A sum of squares for free fermions on an open chain of seven sites

The c are fermion operators, and n = c†c. There are N particles. Enclose the lowest eigenvalue E₀ of
  H = 2n₂ + 2n₄ + 2n₆ − (c†₁c₂ + c†₂c₃ + 3c†₃c₄ + 3c†₄c₅ + c†₅c₆ + c†₆c₇ + h.c.); N = 3

Bounds are rounded outwards (lower ones down, upper ones up). Unless stated otherwise, percentages come from the rounded numbers as printed.

The aim is to write the energy as a constant plus squares A†A, whose means cannot be negative. H is unchanged by complex conjugation and the site permutation (1 7)(2 6)(3 5). Average the ground state over the group that these generate, and write ≃ between operators that then have equal means. Then H ≃ 4n₂ + 2n₄ − 4c†₁c₂ − 4c†₂c₃ − 12c†₃c₄. Take
  A₁ = c₁ − 3c₃ + 6c₄ − 4c₅ + 6c₆ − 3c₇
    A₁†A₁ = n₁ + 9n₃ + 36n₄ + 16n₅ + 36n₆ + 9n₇ − (3c†₁c₃ − 6c†₁c₄ + 4c†₁c₅ − 6c†₁c₆ + 3c†₁c₇ + 18c†₃c₄ − 12c†₃c₅ + 18c†₃c₆ − 9c†₃c₇ + 24c†₄c₅ − 36c†₄c₆ + 18c†₄c₇ + 24c†₅c₆ − 12c†₅c₇ + 18c†₆c₇ + h.c.) ≃ 10n₁ + 36n₂ + 25n₃ + 36n₄ − 36c†₁c₂ + 18c†₁c₃ − 24c†₁c₄ + 10c†₁c₅ + 12c†₁c₆ − 6c†₁c₇ − 48c†₂c₃ + 72c†₂c₄ − 36c†₂c₅ − 84c†₃c₄ + 24c†₃c₅
  A₂ = 2c₁ − 6c₃ + 7c₄ − 10c₆ + 3c₇
    A₂†A₂ = 4n₁ + 36n₃ + 49n₄ + 100n₆ + 9n₇ − (12c†₁c₃ − 14c†₁c₄ + 20c†₁c₆ − 6c†₁c₇ + 42c†₃c₄ − 60c†₃c₆ + 18c†₃c₇ + 70c†₄c₆ − 21c†₄c₇ + 30c†₆c₇ + h.c.) ≃ 13n₁ + 100n₂ + 36n₃ + 49n₄ − 60c†₁c₂ − 24c†₁c₃ + 70c†₁c₄ − 36c†₁c₅ − 40c†₁c₆ + 12c†₁c₇ − 140c†₂c₄ + 120c†₂c₅ − 84c†₃c₄
  A₃ = 3c†₁ + 4c†₂ + 10c†₃ + 10c†₄ + 6c†₅ − 2c†₇
    A₃†A₃ = 265 − 9n₁ − 16n₂ − 100n₃ − 100n₄ − 36n₅ − 4n₇ − (12c†₁c₂ + 30c†₁c₃ + 30c†₁c₄ + 18c†₁c₅ − 6c†₁c₇ + 40c†₂c₃ + 40c†₂c₄ + 24c†₂c₅ − 8c†₂c₇ + 100c†₃c₄ + 60c†₃c₅ − 20c†₃c₇ + 60c†₄c₅ − 20c†₄c₇ − 12c†₅c₇ + h.c.) ≃ 265 − 13n₁ − 16n₂ − 136n₃ − 100n₄ − 24c†₁c₂ − 36c†₁c₃ − 20c†₁c₄ + 4c†₁c₅ + 16c†₁c₆ + 12c†₁c₇ − 80c†₂c₃ − 80c†₂c₄ − 48c†₂c₅ − 320c†₃c₄ − 120c†₃c₅
  (Σn − 3) ≃ −3 + 2n₁ + 2n₂ + 2n₃ + n₄, whose mean is 0
Let W = 5A₁†A₁ + 2A₂†A₂ + A₃†A₃ − 30(Σn − 3), and compare it with the energy term by term:
operator | coefficient in W | in 80H
c†₁c₂ | 5·(−36) + 2·(−60) − 24 = −324 | −320
c†₂c₃ | 5·(−48) − 80 = −320 | −320
c†₃c₄ | 5·(−84) + 2·(−84) − 320 = −908 | −960
n₂ | 5·36 + 2·100 − 16 − 30·2 = 304 | 320
n₄ | 5·36 + 2·49 − 100 − 30 = 148 | 160
n₁ | 5·10 + 2·13 − 13 − 30·2 = 3 | 0
c†₁c₃ | 5·18 + 2·(−24) − 36 = 6 | 0
c†₁c₄ | 5·(−24) + 2·70 − 20 = 0 | 0
c†₁c₅ | 5·10 + 2·(−36) + 4 = −18 | 0
c†₁c₆ | 5·12 + 2·(−40) + 16 = −4 | 0
c†₁c₇ | 5·(−6) + 2·12 + 12 = 6 | 0
n₃ | 5·25 + 2·36 − 136 − 30·2 = 1 | 0
c†₃c₅ | 5·24 − 120 = 0 | 0
c†₂c₅ | 5·(−36) + 2·120 − 48 = 12 | 0
c†₂c₄ | 5·72 + 2·(−140) − 80 = 0 | 0
1 | 265 − 30·(−3) = 355 | 0
So 80H ≃ W − 355 − 3n₁ + 16n₂ − n₃ + 12n₄ + 4c†₁c₂ − 6c†₁c₃ + 18c†₁c₅ + 4c†₁c₆ − 6c†₁c₇ − 12c†₂c₅ − 52c†₃c₄. As ⟨W⟩ ≥ 0 and products of n's have means in [0, 1] and the other terms in [−½, ½], E₀ ≥ (−355 − 3 − 1 − 2 − 3 − 9 − 2 − 3 − 6 − 26)/80 = −41/8 = −5.125.

For an upper bound, take the product (unnormalized; a ket lists its sites' occupations, and its own creation operators stand in the order of those sites):
  |11000⟩ + 6|10100⟩ + 7|10010⟩ + 6|10001⟩ + 3|01100⟩ + 4|01010⟩ + 4|01001⟩ + 4|00110⟩ + 6|00101⟩ + 3|00011⟩ on sites 1, 2, 3, 4 and 5, with ⟨c†₁c₂⟩ = 5/16, ⟨c†₂c₃⟩ = 23/112, ⟨c†₃c₄⟩ = 9/28, ⟨c†₄c₅⟩ = 41/112, ⟨n₂⟩ = 3/16, ⟨n₄⟩ = 45/112
  2|10⟩ + 5|01⟩ on sites 6 and 7, with ⟨c†₆c₇⟩ = 10/29, ⟨n₆⟩ = 4/29
The blocks are created one after another. Between two of them, hopping has mean 0, and densities are independent. This gives −2·(5/16) − 2·(23/112) − 6·(9/28) − 6·(41/112) − 2·(10/29) = −9501/1624 from the hopping and 2·(3/16) + 2·(45/112) + 2·(4/29) = 1181/812 from the site terms. So ⟨H⟩ = −7139/1624 ≤ −4.3959.

Hence −5.125 ≤ E₀ ≤ −4.3959, a gap of 12% of the energy that the trial state gains by hopping (5.850). Numerically (uncertified) E₀ ≈ −4.6049, so the lower bound has 71% of the slack. Of the unrounded lower bound's slack in the ground state, in shares rounded to add up, the squares in turn hold 3%, under 1%, 4%, and the leftover terms 93%.